Slowest relaxation of a stirred mixture of 3 species

N particles react by
2A ⇌ 2B, k = 9 forward, 1 back
2A ⇌ B + C, k = 3 forward, 1 back
A + C ⇌ B + C, k = 3 forward, 1 back
B + C ⇌ 2C, k = 1 forward, 3 back
at rates k·nn′/N, or k·n(n − 1)/N for like reactants. Bound the master equation's least nonzero decay rate Δ, over all compositions, as N → ∞.

All bounds are rounded outwards (lower ones down, upper ones up). The percentage width comes from the printed bounds.

Write dp/dt = −Hp/N. Detailed balance holds at A:B:C = 1:3:1, so H is similar to a sum of positive terms hᵢⱼ, one for each pair of particles. Two particles: H = [[24,0,−2,−1,0], [0,3,0,−1,0], [−18,0,2,0,0], [−6,−3,0,3,−6], [0,0,0,−1,6]] on AA,AC,BB,BC,CC; and H = 0 on any other pair. So a pair term has norm at most 25.783.

Upper bounds. The fractions obey a′ = −24a² − 3ac + 2b² + 3bc, b′ = 21a² + 3ac − 2b² − 3bc + 3c², c′ = 3a² − 3c². Near an equilibrium, linear observables are eigenfunctions up to an error of order 1/√N, so each nonzero eigenvalue x of the linearized dynamics is at least Δ. Its matrix is minus the Jacobian. For example, by composition A:B:C,
1:3:1 has [[51,−15,−6], [−45,15,0], [−6,0,6]]/5, x(5x² − 72x + 90) = 0, so Δ ≤ (36 − 3√94)/5 ≤ 1.3828.

Lower bounds. H² sums products of pair terms that coincide (≥ 0), share one particle (T) or are disjoint (R ≥ 0). If T + tR ≥ κH for n particles and some fixed t, averaging over the n-subsets of N particles gives T + tR(n − 3)/(N − 3) ≥ κH(N − 2)/(n − 2). For large N the left side is at most H², so Δ ≥ κ/(n − 2). For n = 3, κ is the least generalized eigenvalue away from the zero mode. On the class of connected states on which H acts:
AAA,AAB,AAC,ABB,ABC,ACC,BBB,BBC,BCC,CCC: H = [[72,0,0,−2,−1,0,0,0,0,0], [0,24,0,0,0,0,−6,−2,0,0], [0,0,30,0,−1,0,0,−2,−2,0], [−54,0,0,2,0,0,0,0,0,0], [−18,0,−6,0,6,−6,0,−2,0,0], [0,0,0,0,−1,12,0,0,−2,0], [0,−18,0,0,0,0,6,0,0,0], [0,−6,−18,0,−3,0,0,8,−6,0], [0,0,−6,0,0,−6,0,−2,12,−18], [0,0,0,0,0,0,0,0,−2,18]], T = [[3456,0,0,−96,−51,0,0,2,0,0], [0,78,36,0,3,0,−24,−10,6,0], [0,12,312,0,−24,6,0,−18,−18,18], [−2592,0,0,72,36,0,0,0,0,0], [−918,6,−144,24,36,−54,0,−4,30,0], [0,0,6,0,−9,96,0,6,−36,18], [0,−72,0,0,0,0,24,0,0,0], [54,−30,−162,0,−6,54,0,42,−66,108], [0,6,−54,0,15,−108,0,−22,126,−378], [0,0,6,0,0,6,0,4,−42,234]], κ = −1.492
That proves nothing.

Lower bounds on Δ as n grows. Knabe's version uses only the n-particle gap ε and the pair term's norm, and the other columns are κ/(n − 2):
n | largest matrix | gap ε of H ≥ | Knabe (ε − 25.783)/(n − 2) | t = 0 | t = 1 | t = 100 | seconds
3 | 10 | 0.5275 | none | fails (≈ −1.5) | fails (≈ −1.5) | fails (≈ −1.5) | 0.01
4 | 15 | 1.363 | none | fails (≈ −0.72) | fails (≈ −0.32) | 0.726 | 0.02
5 | 21 | 2.455 | none | fails (≈ −0.35) | 0.213 | 1.349 | 0.02
7 | 36 | 5.371 | none | 0.0360 | 0.764 | 1.369 | 0.02
10 | 66 | 10.41 | none | 0.260 | 1.01 | 1.3754 | 0.03
15 | 136 | 17.19 | none | 0.380 | 1.11 | 1.3786 | 0.09
25 | 351 | 30.97 | 0.225 | 0.448 | 1.21 | 1.3805 | 0.7

So 1.3805 ≤ Δ ≤ 1.3828, a width of 0.17% of the upper bound. A worst state (uncertified) at n = 25, t = 100 has mean composition 19:59:22%, against 20:60:20% for the best equilibrium above.